Ising model on the breathing kagome lattice, with J₁, J₂, J₄, J₄′, J₅ and h

The infinite breathing kagome lattice has sites (0,0), (2,0), (0,2), repeated with periods (5,0) and (0,5), with metric R² = x² + xy + y². Each site has a spin σ = ±1, and H = Σ J σᵢσⱼ − Σ h σᵢ, counting each pair once, with couplings labelled by symmetry class.

class | R² | example | pairs per site
1 | 4 | (0,0) to (2,0) | 1
2 | 9 | (−3,0) to (0,0) | 1
4 | 25 | (0,0) to (5,0) | 2
4′ | 25 | (0,2) to (5,2) | 1
5 | 39 | (0,0) to (5,2) | 2

Bound the ground-state energy per site, E₀, for (J₁, J₂, J₄, J₄′, J₅, h) = (8, 3, 1, 1, −1, 1), (8, 4, 4, −7, 6, 1) and (3, 2, 1, 1, −1, 8).

With spatial averages M = ⟨σ⟩ and C = ⟨σᵢσⱼ⟩, the energy per site is E = J₁C₁ + J₂C₂ + 2J₄C₄ + J₄′C₄′ + 2J₅C₅ − hM. An inequality that holds in every state of a small cluster can be averaged over all the cluster's symmetry images. That makes it a linear constraint on these moments in any configuration, periodic or not. Below, a, b, c, … are the values on a cluster's sites, in order, and brackets give the classes of their pairs. Each step adds a constraint that the last optimum violates, and minimizes E again. The steps were picked from a wider search, with the final certificate known.

For (8, 3, 1, 1, −1, 1), E = −M + 8C₁ + 3C₂ + 2C₄ + C₄′ − 2C₅. Term by term, E ≥ −17 at the moments (M, C₁, C₂, C₄, C₄′, C₅) = (1, −1, −1, −1, −1, 1).
On the pair a (0,2), b (5,2) [in class 4′], L₁ = ⟨(1−a)(1−b)⟩ = 1 − 2M + C₄′ ≥ 0. It was −2 at the last optimum; now linear programming gives E ≥ −16 at (0, −1, −1, −1, −1, 1).
On the equilateral triangle a (0,0), b (2,0), c (0,2) [all pairs in class 1], ⟨(a+b+c)²⟩ = 3 + 6C₁ ≥ 1, as the sum is odd, so L₂ = 1 + 3C₁ ≥ 0. It was −2; now E ≥ −32/3 at (0, −1/3, −1, −1, −1, 1).
On (0,0), (5,2), (2,5) [bc in class 2; ab, ac in 5], (b+c−a)² ≥ 1 gives L₃ = 1 + C₂ − 2C₅ ≥ 0. It was −2; now E ≥ −26/3 at (0, −1/3, −1, −1, −1, 0).
On (0,−3), (−3,0), (0,0) [all pairs in class 2], (a+b+c)² ≥ 1 gives L₄ = 1 + 3C₂ ≥ 0. It was −2; now E ≥ −22/3 at (0, −1/3, −1/3, −1, −1, 1/3).
On (0,0), (5,0), (0,5) [ab, ac in 4; bc in 4′], (a+b+c)² ≥ 1 gives L₅ = 1 + 2C₄ + C₄′ ≥ 0. It was −2; now E ≥ −19/3 at (1, −1/3, −1/3, −1, 1, 1/3).
On (0,0), (2,0) [in class 1], L₆ = ⟨(1−a)(1−b)⟩ = 1 − 2M + C₁ ≥ 0. It was −4/3; now E ≥ −17/3 at (1/3, −1/3, −1/3, −1, 1, 1/3).
On a (0,0), b (2,0), c (5,0), d (7,0), e (0,7) [ab, cd in 1; bc in 2; ac, bd in 4; be, ce in 5; ad, ae, de in a further class 6′, with R² = 49], ⟨(2a+2b+c+2d−e−1)²⟩ = 15 − 12M + 12C₁ + 4C₂ + 12C₄ − 6C₅ ≥ 1, so L₇ = 7 − 6M + 6C₁ + 2C₂ + 6C₄ − 3C₅ ≥ 0. It was −14/3; now E ≥ −101/18 at (5/18, −1/3, −1/3, −5/18, −4/9, 1/3).
On a (0,0), b (2,0), c (5,0), d (5,2), e (−3,5), f (0,5) [ab, cd in 1; bc, ef in 2; ae, bd, bf, df in a further class 3, with R² = 19; ac, af, be in 4; cf in 4′; ad in 5; ce, de in a further class 6, with R² = 49], ⟨(a+b+c−d+e+f−1)²⟩ = 7 − 8M + 4C₂ + 6C₄ + 2C₄′ − 2C₅ ≥ 1, so L₈ = 3 − 4M + 2C₂ + 3C₄ + C₄′ − C₅ ≥ 0. It was −7/18; now E ≥ −83/15 at (1/5, −1/3, −1/3, −1/5, −3/5, 1/3).
On a (2,−5), b (0,−3), c (−3,0), d (0,0), e (2,0), f (−5,2), g (0,2), add these lines, whose means follow the arrows:
  −(a + b + c + f) → −4M
  ab + cf + de + dg → 4C₁
  2bc + bd + cd → 4C₂
  2(ac + bf) + bg + ce → 6C₄
  ae + fg → 2C₄′
  −(ag + ef) → −2C₅
Over 2⁷ states the least sum is −6, so L₉ = 3 − 2M + 2C₁ + 2C₂ + 3C₄ + C₄′ − C₅ ≥ 0. It was −4/15; now E ≥ −49/9 at (1/9, −1/3, −1/3, −1/9, −7/9, 1/3).
The certificate is E + 49/9 = (1/6)L₁ + (22/9)L₂ + (5/6)L₃ + (1/2)L₄ + (1/2)L₅ + (1/3)L₉, in which no term is negative. From above, a search of periodic cells suggests σ = −1 only where x − y ≡ 0, 2, 3, 12, 13, 15, 22, 23 mod 30 (18-site cell). Per cell 12 of 18, 12 of 18, 20 of 36, 16 of 18 and 12 of 36 pairs are antiparallel, which matches the optimum, so E₀ = −49/9.
Relative to the ordering energy (a uniformly random configuration’s energy minus this one’s), 49/9, the gap went 212%, 194%, 96%, 59%, 35%, 16%, 4.1%, 3.1%, 1.6%, 0, and dropping one constraint reopens it to 1.0% (L₁), 87% (L₂), 19% (L₃), 16% (L₄), 8.2% (L₅) or 1.6% (L₉). For general couplings the multipliers are (4J₄′ + h − 4J₄)/6 on L₁, (3J₁ − 4J₄ + 4J₄′ − 2h)/9 on L₂, (2J₄′ − 2J₄ − 6J₅ − h)/6 on L₃, (2J₂ − 2J₄ + 2J₄′ + 2J₅ − h)/6 on L₄, (2J₄′ − h)/2 on L₅ and (2J₄ − 2J₄′ + h)/3 on L₉. Varying J₄ alone, the proof holds for 1/2 ≤ J₄ ≤ 5/4. Above 5/4 the structure is beaten by σ = −1 only where 2x + y ≡ 0, 2, 9 mod 10 (6-site cell), with moments (0, −1/3, −1/3, −1/3, −1/3, 1/3).

For (8, 4, 4, −7, 6, 1), E = −M + 8C₁ + 4C₂ + 8C₄ − 7C₄′ + 12C₅. With L₁ to L₉, E ≥ −281/9 at (2/9, −1/3, −1/3, −1, 1, −1).
On (−3,0), (0,0), (2,0) [bc in 1; ab in 2; ac in 4], (a+b+c)² ≥ 1 gives L₁₀ = 1 + C₁ + C₂ + C₄ ≥ 0. It was −2/3; now E ≥ −86/3 at (1/3, −1/3, 1/3, −1, 1, −1).
On a (0,−3), b (−5,0), c (0,0), d (−5,2), e (0,2) [bd, ce in 1; ac in 2; ab, cd in 3; ad, ae, bc in 4; de in 4′; be in 5], ⟨(a+b+c−d+2e−1)²⟩ = 9 − 8M + 2C₁ + 2C₂ + 4C₄ − 4C₄′ + 4C₅ ≥ 1, so L₁₁ = 4 − 4M + C₁ + C₂ + 2C₄ − 2C₄′ + 2C₅ ≥ 0. It was −10/3; now E ≥ −167/6 at (−1/2, −1/3, 1/3, −1, 1, −1).
On a (7,−5), b (0,0), c (2,0), d (5,0), e (0,2), f (5,2), g (0,7), add:
  2df + bc + ce − be → 3C₁
  cd → C₂
  2bd + fg → 3C₄
  −2ef → −2C₄′
  2bf + ab + af + cg + dg → 6C₅
  ad − de → 0, in class 3
  bg − ae → 0, in class 6′
Over 2⁷ states the least sum is −5, so L₁₂ = 5 + 3C₁ + C₂ + 3C₄ − 2C₄′ + 6C₅ ≥ 0. It was −20/3; now E ≥ −136/9 at (1/9, −1/3, −1/3, −1/3, 1, −1/9).
On (0,0), (0,2), (5,2) [ab in 1; bc in 4′; ac in 5], (a+b−c)² ≥ 1 gives L₁₃ = 1 + C₁ − C₄′ − C₅ ≥ 0. It was −2/9; now E ≥ −271/18 at (1/18, −1/9, −1/3, −5/9, 1, −1/9).
On a (0,2), b (2,0), c (2,5), d (5,2) [ab in 1; cd in 2; bc, da in 4′], one of a = b, b = c, c ≠ d, d = a must fail. Their failure rates obey (1 − C₁)/2 + 2(1 − C₄′)/2 + (1 + C₂)/2 ≥ 1, or L₁₄ = 2 − C₁ + C₂ − 2C₄′ ≥ 0. It was −2/9; now E ≥ −15 at (0, 0, 0, −1, 1, 0).
The certificate is E + 15 = (3/2)L₁₀ + (1/4)L₁₁ + 2L₁₂ + (1/2)L₁₃ + (1/4)L₁₄ + (3/2)(1 − C₄′). Take σ = −1 only at (0,0), (2,0), (0,2), (5,2), (2,5), (5,5), with periods (10,0), (0,10) (12-site cell). Per cell 6 of 12, 6 of 12, 24 of 24, 0 of 12 and 12 of 24 pairs are antiparallel, which matches the optimum, so E₀ = −15.
Relative to the ordering energy, 15, the gap went 108%, 91%, 86%, 0.74%, 0.37%, 0, and dropping one constraint reopens it to 2.4% (L₁₀), 1.6% (L₁₁), 86% (L₁₂), 0.74% (L₁₃) or 0.37% (L₁₄). As M = (1/2)L₁₀ − (1/4)L₁₁ − (1/2)L₁₃ − (1/4)L₁₄ + (3/2)(1 − C₄′), any configuration within ε of E₀ has −ε ≤ M ≤ ε.

For (3, 2, 1, 1, −1, 8), E = −8M + 3C₁ + 2C₂ + 2C₄ + C₄′ − 2C₅. With L₁ to L₁₄, E ≥ −50/9 at (1/3, −1/3, −1/3, −1/9, −1/3, 1/3).
On the straight row a (−5,0), b (−3,0), c (0,0), d (2,0) [ab, cd in 1; bc in 2; ac, bd in 4; ad in 6′], ⟨(a+b+c+d−1)²⟩ = 5 − 8M + 4C₁ + 2C₂ + 4C₄ + 2C₆′ ≥ 1, so 2 − 4M + 2C₁ + C₂ + 2C₄ + C₆′ ≥ 0. On a (0,0), b (7,0), c (0,2), d (0,5) [ac in 1; cd in 2; ad in 4; bc, bd in 5; ab in 6′], ⟨(a−b+c+d−1)²⟩ = 5 − 4M + 2C₁ + 2C₂ + 2C₄ − 4C₅ − 2C₆′ ≥ 1, so 2 − 2M + C₁ + C₂ + C₄ − 2C₅ − C₆′ ≥ 0. Adding these two cancels C₆′ and leaves L₁₅ = 4 − 6M + 3C₁ + 2C₂ + 3C₄ − 2C₅ ≥ 0. It was −2/3; now E ≥ −46/9 at (2/3, 1/3, −1/3, 1/9, 1/3, 1/3).
On (0,0), (5,0) [in class 4], L₁₆ = ⟨(1−a)(1−b)⟩ = 1 − 2M + C₄ ≥ 0. It was −2/9, but (5/9, 1/9, −1/3, 1/9, 1/9, 1/3) still reaches −46/9.
On (−3,0), (0,0) [in class 2], L₁₇ = ⟨(1−a)(1−b)⟩ = 1 − 2M + C₂ ≥ 0. It was −4/9, but (1/3, −1/3, −1/3, 1/9, −1/3, 1/3) still reaches −46/9.
On a (0,0), b (2,0), c (5,0), d (7,0), e (0,2), f (5,2), g (0,5), k (2,5), l (0,7), add:
  −2(a + b + c + d + e + f + g + k + l) → −18M
  2(ab + ae + cd + df + gl + kl) + be + cf + gk → 15C₁
  2(bc + eg + fk) → 6C₂
  ac + ag + bd + dk + el + fl → 6C₄
  −(bk + cg + ef) → −3C₄′
  −(af + ak + bl + cl + de + dg) → −6C₅
Over 2⁹ states the least sum is −12, so L₁₈ = 4 − 6M + 5C₁ + 2C₂ + 2C₄ − C₄′ − 2C₅ ≥ 0. It was −4/9; now E ≥ −5 at (1/2, 0, 0, 0, 0, 1/2).
The certificate is E + 5 = (5/4)L₁ + (1/4)L₃ + (1/4)L₆ + (1/2)L₁₅ + (1/4)L₁₇ + (1/4)L₁₈. Take σ = −1 only at (0,0), (5,2), (−3,5), with periods (10,0), (0,10) (12-site cell). Per cell 6 of 12, 6 of 12, 12 of 24, 6 of 12 and 6 of 24 pairs are antiparallel, which matches the optimum, so E₀ = −5.
Relative to the ordering energy, 5, the gap went 11%, 2.2%, 2.2%, 2.2%, 0, and dropping one constraint reopens it to 16% (L₁), 5.2% (L₃), 1.7% (L₁₅), 2.2% (L₁₇) or 2.2% (L₁₈). Dropping just L₆ costs nothing. For general couplings the multipliers are (6J₁ + 6J₂ − 4J₄ + 14J₄′ + 6J₅ − 3h)/8 on L₁, (h − 2J₁ − 2J₂ − 4J₄ − 2J₄′ − 10J₅)/8 on L₃, (9h − 10J₁ − 18J₂ − 4J₄ − 18J₄′ − 18J₅)/8 on L₆, (4J₄ + h − 2J₁ − 2J₂ − 2J₄′ − 2J₅)/4 on L₁₅, (6J₂ + 6J₅ + h − 2J₁ − 4J₄ − 2J₄′)/8 on L₁₇ and (6J₁ + 6J₂ − 4J₄ + 6J₄′ + 6J₅ − 3h)/8 on L₁₈. Varying h alone, the proof holds for 70/9 ≤ h ≤ 26/3.

The searches whose results were kept took 2 s.